Ising model on the hcp lattice, with J₁, J₁′, J₂, J₄, J₄′ and h

The infinite hcp lattice consists of the integer points (x, y, z) with x − y ≡ 0 mod 3 for even z and x − y ≡ 1 mod 3 for odd z, with metric R² = x² + xy + y² + 2z². Each site has a spin σ = ±1, and H = Σ J σᵢσⱼ − Σ h σᵢ, counting each pair once, with couplings labelled by symmetry class.

class | R² | example | pairs per site
1 | 3 | (0,0,0) to (1,1,0), Δz = 0 | 3
1′ | 3 | (0,0,0) to (1,0,1), Δz = ±1 | 3
2 | 6 | (0,0,0) to (0,2,1) | 3
4 | 9 | (0,0,0) to (2,1,1), Δz = ±1 | 6
4′ | 9 | (0,0,0) to (3,0,0), Δz = 0 | 3

Bound the ground-state energy per site, E₀, for (J₁, J₁′, J₂, J₄, J₄′, h) = (6, 1, 2, −1, −3, 8), (3, 3, −1, −1, 1, 19), (6, 1, 1, −1, 1, 22), (6, 1, 3, −2, 3, 46) and (5, 3, 1, 3, 1, 17).

With spatial averages M = ⟨σ⟩ and C = ⟨σᵢσⱼ⟩, the energy per site is E = 3J₁C₁ + 3J₁′C₁′ + 3J₂C₂ + 6J₄C₄ + 3J₄′C₄′ − hM. An inequality that holds in every state of a small cluster can be averaged over all the cluster's symmetry images. That makes it a linear constraint on these moments in any configuration, periodic or not. Below, a, b, c, … are the values on a cluster's sites, in order, and brackets give the classes of their pairs. Each step adds a constraint that the last optimum violates, and minimizes E again. The steps were picked from a wider search, with the final certificate known.

For (6, 1, 2, −1, −3, 8), E = −8M + 18C₁ + 3C₁′ + 6C₂ − 6C₄ − 9C₄′. Term by term, E ≥ −50 at the moments (M, C₁, C₁′, C₂, C₄, C₄′) = (1, −1, −1, −1, 1, 1).
On the pair a (0,0,0), b (1,1,0) [in class 1], L₁ = ⟨(1−a)(1−b)⟩ = 1 − 2M + C₁ ≥ 0. It was −2 at the last optimum; now linear programming gives E ≥ −42 at (0, −1, −1, −1, 1, 1).
On the triangle a (0,0,0), b (3,0,0), c (0,2,1) [ac in class 2; bc in 4; ab in 4′], ⟨(a−b+c)²⟩ = 3 + 2C₂ − 2C₄ − 2C₄′ ≥ 1, as the sum is odd, so L₂ = 1 + C₂ − C₄ − C₄′ ≥ 0. It was −2; now E ≥ −30 at (0, −1, −1, −1, −1, 1).
On (0,0,0), (1,1,0), (−1,2,0) [all pairs in class 1], (a+b+c)² ≥ 1 gives L₃ = 1 + 3C₁ ≥ 0. It was −2; now E ≥ −62/3 at (1/3, −1/3, −1, −1, −1, 1).
On (0,0,0), (1,1,0), (1,0,1) [ab in 1; ac, bc in 1′], (a+b+c)² ≥ 1 gives L₄ = 1 + C₁ + 2C₁′ ≥ 0. It was −4/3; now E ≥ −56/3 at (1/3, −1/3, −1/3, −1, −1, 1).
On the tetrahedron a (0,0,0), b (1,0,1), c (2,1,1), d (0,2,1) [bc, bd, cd in 1; ab in 1′; ad in 2; ac in 4], ⟨(a+b+c+d−1)²⟩ = 5 − 8M + 6C₁ + 2C₁′ + 2C₂ + 2C₄ ≥ 1, so L₅ = 2 − 4M + 3C₁ + C₁′ + C₂ + C₄ ≥ 0. It was −8/3, but (1/3, −1/3, −1/3, 1/3, 1/3, 1) still reaches −56/3.
On (0,0,0), (0,3,0), (1,0,1) [ac in 1′; bc in 4; ab in 4′], (a−b+c)² ≥ 1 gives L₆ = 1 + C₁′ − C₄ − C₄′ ≥ 0. It was −2/3; now E ≥ −52/3 at (1/3, −1/3, 1/9, 1/9, 1/9, 1).
The certificate is E + 52/3 = 2L₁ + 5L₂ + (13/3)L₃ + L₅ + 2L₆ + 2(1 − C₄′), in which no term is negative. From above, a search of periodic cells suggests σ = −1 only where x + y ≡ 0 mod 3 (6-site cell). Per cell 12 of 18, 8 of 18, 8 of 18, 16 of 36 and 0 of 18 pairs are antiparallel, which matches the optimum, so E₀ = −52/3.
Relative to the ordering energy (a uniformly random configuration’s energy minus this one’s), 52/3, the gap went 188%, 142%, 73%, 19%, 7.7%, 7.7%, 0, and dropping one constraint reopens it to 15% (L₁), 54% (L₂), 50% (L₃), 7.7% (L₅) or 7.7% (L₆). For general couplings the multipliers are (h − 4J₁′ − 4J₂ − 8J₄)/2 on L₁, 2J₂ − J₁′ − 2J₄ on L₂, (6J₁ − 2J₁′ − 2J₂ − 4J₄ − h)/6 on L₃, J₁′ + J₂ + 2J₄ on L₅, 2J₁′ − J₂ − 2J₄ on L₆ and 4J₄ − J₁′ − J₂ − 3J₄′ on (1 − C₄′). Varying h alone, the proof holds for 4 ≤ h ≤ 34.

For (3, 3, −1, −1, 1, 19), E = −19M + 9C₁ + 9C₁′ − 3C₂ − 6C₄ + 3C₄′. With L₁ to L₆, E ≥ −31 at (1, 1, −1, 1, 1, −1).
On (0,0,0), (1,0,1) [in class 1′], L₇ = ⟨(1−a)(1−b)⟩ = 1 − 2M + C₁′ ≥ 0. It was −2; now E ≥ −73/3 at (1/3, −1/3, −1/3, 1, 1, −1).
On the sites of L₂, (a+b−c)² ≥ 1 gives L₈ = 1 − C₂ − C₄ + C₄′ ≥ 0. It was −2; now E ≥ −55/3 at (1/3, −1/3, −1/3, −1/3, 1, −1/3).
On (0,0,0), (−1,2,0), (2,1,1) [ab in 1; ac, bc in 4], (a+b−c)² ≥ 1 gives L₉ = 1 + C₁ − 2C₄ ≥ 0. It was −4/3; now E ≥ −49/3 at (1/3, −1/3, −1/3, 1, 1/3, 1/3).
On the regular tetrahedron a (2,−1,0), b (0,0,0), c (1,1,0), d (1,0,1) [ab, ac, bc in 1; ad, bd, cd in 1′], ⟨(a+b+c+d−1)²⟩ = 5 − 8M + 6C₁ + 6C₁′ ≥ 1, so L₁₀ = 2 − 4M + 3C₁ + 3C₁′ ≥ 0. It was −4/3; now E ≥ −14 at (1/2, 0, 0, 1, 1/2, 1/2).
On the tetrahedron a (2,−1,0), b (0,0,0), c (3,0,0), d (0,2,1) [ab, ac in 1; bd in 2; ad, cd in 4; bc in 4′], ⟨(a+b+c−d−1)²⟩ = 5 − 4M + 4C₁ − 2C₂ − 4C₄ + 2C₄′ ≥ 1, so L₁₁ = 2 − 2M + 2C₁ − C₂ − 2C₄ + C₄′ ≥ 0. It was −1/2; now E ≥ −13 at (1/3, 1/9, −1/3, 5/9, 5/9, 1/9).
The certificate is E + 13 = (9/2)L₇ + L₈ + (1/2)L₉ + (3/2)L₁₀ + 2L₁₁. Take σ = −1 only where x − y ≡ 0, 4 mod 9 (6-site cell). Per cell 8 of 18, 12 of 18, 8 of 18, 8 of 36 and 12 of 18 pairs are antiparallel, and the moments are (1/3, 1/9, −1/3, 1/9, 5/9, −1/3), so E₀ = −13.
Relative to the ordering energy, 13, the gap went 138%, 87%, 41%, 26%, 7.7%, 0, and dropping one constraint reopens it to 46% (L₇), 3.1% (L₈), 3.1% (L₉), 10% (L₁₀) or 7.7% (L₁₁). The simpler choice of σ = −1 only where x + y ≡ 0 mod 2 (4-site cell, B19 order) has moments (0, −1/3, −1/3, 1, −1/3, −1/3), so the certificate's nonzero terms are L₇ = 2/3, L₉ = 4/3 and L₁₁ = 2/3, and it lies (9/2)·(2/3) + (1/2)·(4/3) + 2·(2/3) = 5 above the lower bound.

For (6, 1, 1, −1, 1, 22), E = −22M + 18C₁ + 3C₁′ + 3C₂ − 6C₄ + 3C₄′. With L₁ to L₁₁, E ≥ −93/5 at (3/5, 1/5, 1/5, −1, 3/5, −1).
On (0,0,0), (3,0,0), (1,0,1) [ac in 1′; bc in 2; ab in 4′], (a+b+c)² ≥ 1 gives L₁₂ = 1 + C₁′ + C₂ + C₄′ ≥ 0. It was −4/5; now E ≥ −55/3 at (1/3, −1/3, 1, −1, 1/3, −1).
On (0,0,0), (0,2,1) [in class 2], L₁₃ = ⟨(1−a)(1−b)⟩ = 1 − 2M + C₂ ≥ 0. It was −2/3; now E ≥ −33/2 at (1/4, −1/3, 1/6, −1/2, 1/3, −2/3).
On the rhombus a (2,−1,0), b (0,0,0), c (3,0,0), d (1,1,0) [ab, ac, ad, bd, cd in 1; bc in 4′], ⟨(a+b+c+d−1)²⟩ = 5 − 8M + 10C₁ + 2C₄′ ≥ 1, so L₁₄ = 2 − 4M + 5C₁ + C₄′ ≥ 0. It was −4/3; now E ≥ −14 at (1/2, 0, 0, 0, 1/2, 0).
On a (0,0,0), b (1,1,0), c (−1,2,0), d (1,0,1), e (0,2,1) [ab, ac, bc, de in 1; ad, bd, be, ce in 1′; ae, cd in 2], ⟨(a+b+c+d+e−2)²⟩ = 9 − 20M + 8C₁ + 8C₁′ + 4C₂ ≥ 1, so L₁₅ = 2 − 5M + 2C₁ + 2C₁′ + C₂ ≥ 0. It was −1/2; now E ≥ −40/3 at (1/3, 0, 0, −1/3, 1/2, −2/3).
On the centred triangle a (0,0,0), b (3,0,0), c (1,1,0), d (0,3,0) [ac, bc, cd in 1; ab, ad, bd in 4′], ⟨(a+b+c+d−1)²⟩ = 5 − 8M + 6C₁ + 6C₄′ ≥ 1, so L₁₆ = 2 − 4M + 3C₁ + 3C₄′ ≥ 0. It was −4/3; now E ≥ −53/4 at (1/2, 0, 1/4, 0, 1/2, 0).
On the tetrahedron a (0,0,0), b (1,1,0), c (−1,2,0), d (0,−1,1) [ab, ac, bc in 1; ad in 1′; bd, cd in 4], ⟨(a+b+c−d−1)²⟩ = 5 − 4M + 6C₁ − 2C₁′ − 4C₄ ≥ 1, so L₁₇ = 2 − 2M + 3C₁ − C₁′ − 2C₄ ≥ 0. It was −1/4; now E ≥ −13 at (1/3, −1/9, 1/9, −1/3, 4/9, −1/9).
The certificate is E + 13 = 2L₉ + L₁₃ + (3/2)L₁₄ + 2L₁₅ + (1/2)L₁₆ + L₁₇. Take σ = −1 only where 4x − y ≡ 0, 1, 7, 12 mod 18 (12-site cell). Per cell 20 of 36, 16 of 36, 24 of 36, 20 of 72 and 20 of 36 pairs are antiparallel, which matches the optimum, so E₀ = −13.
Relative to the ordering energy, 13, the gap went 43%, 41%, 27%, 7.7%, 2.6%, 1.9%, 0, and dropping one constraint reopens it to 5.6% (L₉), 1.9% (L₁₃), 4.4% (L₁₄), 7.7% (L₁₅), 2.6% (L₁₆) or 1.9% (L₁₇). For general couplings the multipliers are (4J₁ + 5J₁′ + 12J₂ − 5J₄ + 4J₄′ − 2h)/3 on L₉, (2J₁ − 2J₁′ + 15J₂ + 2J₄ + 2J₄′ − h)/3 on L₁₃, (7J₁ + 2J₁′ + 12J₂ + 7J₄ + J₄′ − 2h)/4 on L₁₄, (2J₁′ + h − 2J₁ − 6J₂ − 2J₄ − 2J₄′)/3 on L₁₅, (11J₄′ + 2h − 7J₁ − 2J₁′ − 12J₂ − 7J₄)/12 on L₁₆ and (2h − 4J₁ − 5J₁′ − 12J₂ − 4J₄ − 4J₄′)/3 on L₁₇. Varying h alone, the proof holds for 41/2 ≤ h ≤ 25.

For (6, 1, 3, −2, 3, 46), E = −46M + 18C₁ + 3C₁′ + 9C₂ − 12C₄ + 9C₄′. With L₁ to L₁₇, E ≥ −113/4 at (1/2, 1/12, 1/6, 0, 13/24, −1/12).
On (0,0,0), (3,0,0) [in class 4′], L₁₈ = ⟨(1−a)(1−b)⟩ = 1 − 2M + C₄′ ≥ 0. It was −1/12; now E ≥ −305/11 at (5/11, 1/33, 5/33, −1/11, 17/33, −1/11).
On a (2,−1,0), b (0,0,0), c (3,0,0), d (1,1,0), e (−1,2,0), f (2,2,0), g (0,3,0), k (1,0,1), add these lines, whose means follow the arrows:
  −2(f + g) − 4(c + e) − 5(d + k) − 6(a + b) → −34M
  2(ab + ad + bd) + ac + be + cd + de + df + dg + fg − (cf + eg) → 11C₁
  2(ak + bk) + dk → 5C₁′
  2(ck + ek) → 4C₂
  −(fk + gk) → −2C₄
  2(ae + bc) + af + bg + cg + ef → 8C₄′
Over 2⁸ states the least sum is −16, so L₁₉ = 16 − 34M + 11C₁ + 5C₁′ + 4C₂ − 2C₄ + 8C₄′ ≥ 0. It was −16/33; now E ≥ −683/25 at (11/25, 1/25, 1/5, −3/25, 13/25, −3/25).
The certificate is E + 683/25 = (99/25)L₉ + (141/25)L₁₃ + (2/5)L₁₆ + (6/5)L₁₇ + (27/25)L₁₈ + (21/25)L₁₉. Take σ = −1 only at (4,−2,0), (−1,−1,0), (0,0,0), (6,0,0), (2,2,0), (−2,4,0), (0,6,0), (3,−1,1), (1,0,1), (5,1,1), (−3,2,1), (4,3,1), (−1,4,1), (0,5,1), with periods (0,0,2), (5,5,0), (−5,10,0) (50-site cell). Per cell 72 of 150, 60 of 150, 84 of 150, 72 of 300 and 84 of 150 pairs are antiparallel, which matches the optimum, so E₀ = −683/25.
Relative to the ordering energy, 683/25, the gap went 3.4%, 1.5%, 0, and dropping one constraint reopens it to 7.6% (L₉), 9.5% (L₁₃), 0.78% (L₁₆), 1.8% (L₁₇), 0.66% (L₁₈) or 1.5% (L₁₉). As C₂ = −3/25 + (9/25)L₉ + (31/25)L₁₃ + (2/5)L₁₆ − (3/10)L₁₇ − (18/25)L₁₈ − (3/50)L₁₉, any configuration within ε of E₀ has −3/25 − (2/3)ε ≤ C₂ ≤ −3/25 + ε.

For (5, 3, 1, 3, 1, 17), E = −17M + 15C₁ + 9C₁′ + 3C₂ + 18C₄ + 3C₄′. With L₁ to L₁₉, E ≥ −209/8 at (1/8, 0, −1/2, 0, −1, −1/2).
On the sites of L₉, (a+b+c)² ≥ 1 gives L₂₀ = 1 + C₁ + 2C₄ ≥ 0. It was −1; now E ≥ −349/19 at (5/19, 3/19, −9/19, −1/19, −11/19, −9/19).
On the tetrahedron a (0,0,0), b (0,3,0), c (1,0,1), d (−1,1,1) [cd in 1; ac, ad in 1′; bc, bd in 4; ab in 4′], ⟨(a+b+c+d−1)²⟩ = 5 − 8M + 2C₁ + 4C₁′ + 4C₄ + 2C₄′ ≥ 1, so L₂₁ = 2 − 4M + C₁ + 2C₁′ + 2C₄ + C₄′ ≥ 0. It was −28/19; now E ≥ −305/19 at (1/19, −1/19, −9/19, −13/19, −9/19, 3/19).
On a (0,0,0), b (−1,2,0), c (0,3,0), d (1,0,1), e (−1,1,1), f (2,1,1) [ab, bc, de, df in 1; ad, ae, be in 1′; bd, cf in 2; af, bf, cd, ce in 4; ac, ef in 4′], ⟨(a+b+c+d+e+f−1)²⟩ = 7 − 12M + 8C₁ + 6C₁′ + 4C₂ + 8C₄ + 4C₄′ ≥ 1, so L₂₂ = 3 − 6M + 4C₁ + 3C₁′ + 2C₂ + 4C₄ + 2C₄′ ≥ 0. It was −36/19; now E ≥ −71/5 at (1/5, 1/5, −3/5, −1/5, −3/5, 1).
On a (0,0,0), b (1,1,0), c (−1,2,0), d (0,3,0), e (1,0,1), f (−1,1,1), g (2,1,1), k (0,2,1) [ab, ac, bc, bd, cd, ef, eg, ek, fk, gk in 1; ae, af, be, bg, bk, cf, ck, dk in 1′; ak, bf, ce, dg in 2; ag, cg, de, df in 4; ad, fg in 4′], ⟨(a+b+c+d+e+f+g+k−1)²⟩ = 9 − 16M + 20C₁ + 16C₁′ + 8C₂ + 8C₄ + 4C₄′ ≥ 1, so L₂₃ = 2 − 4M + 5C₁ + 4C₁′ + 2C₂ + 2C₄ + C₄′ ≥ 0. It was −4/5; now E ≥ −403/29 at (11/29, 1/29, −3/29, 1/29, −15/29, 21/29).
On the sites of L₁₇, ⟨(a+b+c+d−1)²⟩ = 5 − 8M + 6C₁ + 2C₁′ + 4C₄ ≥ 1, so L₂₄ = 2 − 4M + 3C₁ + C₁′ + 2C₄ ≥ 0. It was −16/29; now E ≥ −41/3 at (1/3, 1/3, −1/3, −1/3, −2/3, 1).
On a (0,0,0), b (3,0,0), c (−1,2,0), d (2,2,0), e (0,3,0), f (1,0,1), g (2,1,1), k (0,2,1), l (1,3,1), add:
  f − (d + e) − 2(b + c + g + k) − 3l → −12M
  2(gl + kl) + ac + bd + de + gk − (fg + fk) → 6C₁
  bg + ck + dl + ek + el → 5C₁′
  dk − (ak + bf + cf) → −2C₂
  2(bk + bl + cg + cl) + ag → 9C₄
  be − (ab + ae + fl) → −2C₄′
  bc − ad → 0, in a further class 6, with R² = 12
Over 2⁹ states the least sum is −8, so L₂₅ = 8 − 12M + 6C₁ + 5C₁′ − 2C₂ + 9C₄ − 2C₄′ ≥ 0. It was −3; now E ≥ −883/69 at (11/69, −7/69, −11/69, 25/69, −31/69, −1/23).
The certificate is E + 883/69 = (171/46)L₂₀ + (41/69)L₂₁ + (55/46)L₂₂ + (41/69)L₂₃ + (55/138)L₂₄ + (20/69)L₂₅. Take σ = −1 only where z ≡ 1 mod 2 (2-site cell). Per cell 0 of 6, 6 of 6, 6 of 6, 12 of 12 and 0 of 6 pairs are antiparallel, and the moments are (0, 1, −1, −1, −1, 1), so −883/69 ≤ E₀ ≤ −12. The gap, (55/138)·2 = 55/69, comes from L₂₄ = 2. The search did not close it.
Relative to the ordering energy, 12, the gap went 118%, 53%, 34%, 18%, 16%, 14%, 6.6%, and dropping one constraint widens it to 45% (L₂₀), 8.7% (L₂₁), 14% (L₂₂), 10% (L₂₃), 7.4% (L₂₄) or 14% (L₂₅).

The searches whose results were kept took 1 s.